Two equal rooms joined by one door

The hard box 0 < x < 26, 0 < y < 10 has a thin hard wall at x = 13, open for 0 < y < 7. Bound the lowest levels of the continuum −∇².

Bounds, including those on the lowest level's shift, are rounded outwards (lower ones down, upper ones up). Gaps and the shift come from the printed numbers.

Without the wall, the first levels are 97π²/8450 = 0.1133 and 269π²/16900 = 0.157096. With the door shut, the first is 269π²/16900 = 0.157096. At energy E, the mode sin qy with q = mπ/10 has κ = √(q² − E), and with unit value at the wall and zero at both ends, its slope drops there by D = 2κ coth 13κ.

Weinstein's method lowers the levels by relaxing ψ = 0 on the wall to the single condition ∫gψ dy = 0. Take g = 6 on (7, 7.25) and 1 on (7.25, 10), so that G = ∫g sin qy dy = [6 cos(7q) − 5 cos(29q/4) − cos(10q)]/q. At E = 0.129:

m | κ | D | G | G²/D ≤
1 | 0.17408i | −0.2887 | 2.294 | −18.22
2 | 0.5155 | 1.031 | −3.298 | 10.55
3 | 0.8714 | 1.743 | 2.592 | 3.86
4 | 1.204 | 2.408 | −0.874 | 0.32
5 | 1.529 | 3.058 | −0.581 | 0.12
6 | 1.8504 | 3.701 | 0.840 | 0.20
7 | 2.1696 | 4.339 | 0.071 | 0.01
8 | 2.4875 | 4.975 | −1.270 | 0.33
9 | 2.8045 | 5.609 | 1.740 | 0.54
10 | 3.121 | 6.242 | −1.103 | 0.20

The later terms add at most 1.67, for a total of at most −0.42. A negative total means that the constraint removes the one level below E, so λ₁ ≥ 0.129. From above, let ψ solve −∇²ψ = Eψ in each room. Across the door it is piecewise linear, with 0 at the ends and 2 at 3.5 and 1 at 6.5. Its transform is F = [19/21 sin(7q/2) + 5/3 sin(13q/2) − 2 sin(7q)]/q². At E = 0.132:

m | κ | D | F | F²D ≤
1 | 0.18249i | −0.3770 | 6.820 | −17.53
2 | 0.5126 | 1.025 | 3.257 | 10.88
3 | 0.8696 | 1.739 | −1.149 | 2.30
4 | 1.203 | 2.406 | −0.286 | 0.20
5 | 1.528 | 3.056 | 0.074 | 0.02
6 | 1.8496 | 3.699 | −0.397 | 0.59
7 | 2.169 | 4.338 | 0.397 | 0.69
8 | 2.487 | 4.974 | 0.230 | 0.27
9 | 2.804 | 5.608 | −0.3484 | 0.69
10 | 3.1205 | 6.241 | 0.077 | 0.04

The later terms add at most 1.46, for a total of at most −0.39. This has the sign of ∫|∇ψ|² − Eψ², so λ₁ ≤ 0.132. With several functions of each kind the sums become matrices, whose negative eigenvalues count the levels. The first row below starts afresh, with a constant g on each piece of wall and a single hat function in each door, and later rows subdivide these, most finely near the wall's tips. Levels that the first row already fixes to within 0.05% are left out.

functions g, ψ | λ₁ | λ₃ | λ₅ | λ₁'s gap/shift | time
1, 1 | 0.126 to 0.137 | 0.243 to 0.259 | 0.4315 to 0.4387 | 41% | 80 ms
4, 3 | 0.1298 to 0.1315 | 0.2484 to 0.2512 | 0.4325 to 0.4371 | 6.3% | 0.1 s
8, 7 | 0.13010 to 0.13038 | 0.2488 to 0.2493 | 0.4326 to 0.4332 | 1.0% | 0.1 s
16, 15 | 0.130178 to 0.130208 | 0.2489 to 0.2490 | 0.4326 to 0.4328 | 0.11% | 0.2 s

The shift of λ₁ from the shut room is 0.02688 to 0.02692, and the table divides by the first. This shift is also the splitting from the lowest odd state, since that ignores the door.